A characteristic polynomial for Rydberg atoms with blockade on a triangular prism

The bonds ⟨ij⟩ are 1–2, 1–3, 1–4, 2–3, 2–5, 3–6, 4–5, 4–6, 5–6. Each atom is 0 or 1 (excited, at energy δ), and bonded atoms are never both excited. Each allowed flip has amplitude −g. Enclose the lowest eigenvalue E₀ for
  (a) g = 1; δ = −2
  (b) g = 1; δ = 1

Bounds are rounded outwards (lower ones down, upper ones up). Percentages come from the rounded numbers as printed.

(a) No off-diagonal element is positive, so by Perron–Frobenius some ground state is nonnegative and has every symmetry. Up to the site permutations (1 5 3 4 2 6) and (1 2)(4 5), the amplitudes (with their weights) are ψ₁ on 000000 (1), ψ₂ on 100000 (6), ψ₃ on 100010 (6). The weight w counts the configurations that share an amplitude. H is symmetric for the squared norm Σ wψ², and ⟨H⟩ = Σ wψ(Hψ)/Σ wψ². On the amplitudes, H acts as
  (Hψ)₁ = −6ψ₂
  (Hψ)₂ = −ψ₁ − 2ψ₂ − 2ψ₃
  (Hψ)₃ = −2ψ₂ − 4ψ₃
The sums of the principal minors, size by size, are −2 − 4 = −6; −6 + 4 = −2; 24. So q(x) = det(x − H) = x³ + 6x² − 2x − 24.

Expand about a whole number just below the spectrum: q(−6 + u) = u³ − 12u² + 34u − 12. The roots u are real because H is Hermitian, and positive because the signs alternate. With cₖ the coefficient of uᵏ, Σ 1/u = −c₁/c₀ and Σ 1/u² = (c₁² − 2c₀c₂)/c₀², and each sum exceeds the term of the lowest root. Σ 1/u = 17/6 gives E₀ ≥ −5.6471 (Newton's step), and Σ 1/u² = (34² − 2·12·12)/12² gives E₀ ≥ −6 + 12/√868 ≥ −5.5927. The quotient of the sums is a weighted mean of the roots, so E₀ ≤ −6 + 34·12/868 ≤ −5.5299. The trial state ψ = (4, 4, 5) has Hψ = (−24, −22, −28) and ⟨H⟩ = (−96 − 528 − 840)/(16 + 96 + 150) = −732/131 ≤ −5.5877.

Hence −5.5927 ≤ E₀ ≤ −5.5877, a gap of 0.31% of the trial energy's depth below the best unsymmetrized configuration (at −4). Numerically (uncertified) E₀ ≈ −5.58966, so the lower bound has 61% of the slack.

(b) Now
  (Hψ)₁ = −6ψ₂
  (Hψ)₂ = −ψ₁ + ψ₂ − 2ψ₃
  (Hψ)₃ = −2ψ₂ + 2ψ₃
The minors add to 1 + 2 = 3; −6 − 2 = −8; −12. So q(x) = x³ − 3x² − 8x + 12.

Now q(−3 + u) = u³ − 12u² + 37u − 18. Σ 1/u = 37/18 gives E₀ ≥ −2.5136, and Σ 1/u² = (37² − 2·18·12)/18² gives E₀ ≥ −3 + 18/√937 ≥ −2.4120. Their quotient gives E₀ ≤ −3 + 37·18/937 ≤ −2.2892. The trial state ψ = (5, 2, 1) has Hψ = (−12, −5, −2) and ⟨H⟩ = (−60 − 60 − 12)/(25 + 24 + 6) = −12/5 = −2.4.

Hence −2.4120 ≤ E₀ ≤ −2.4, a gap of 0.50% of the trial energy's depth below the best unsymmetrized configuration (at 0). Numerically E₀ ≈ −2.4040, so the lower bound has 67% of the slack.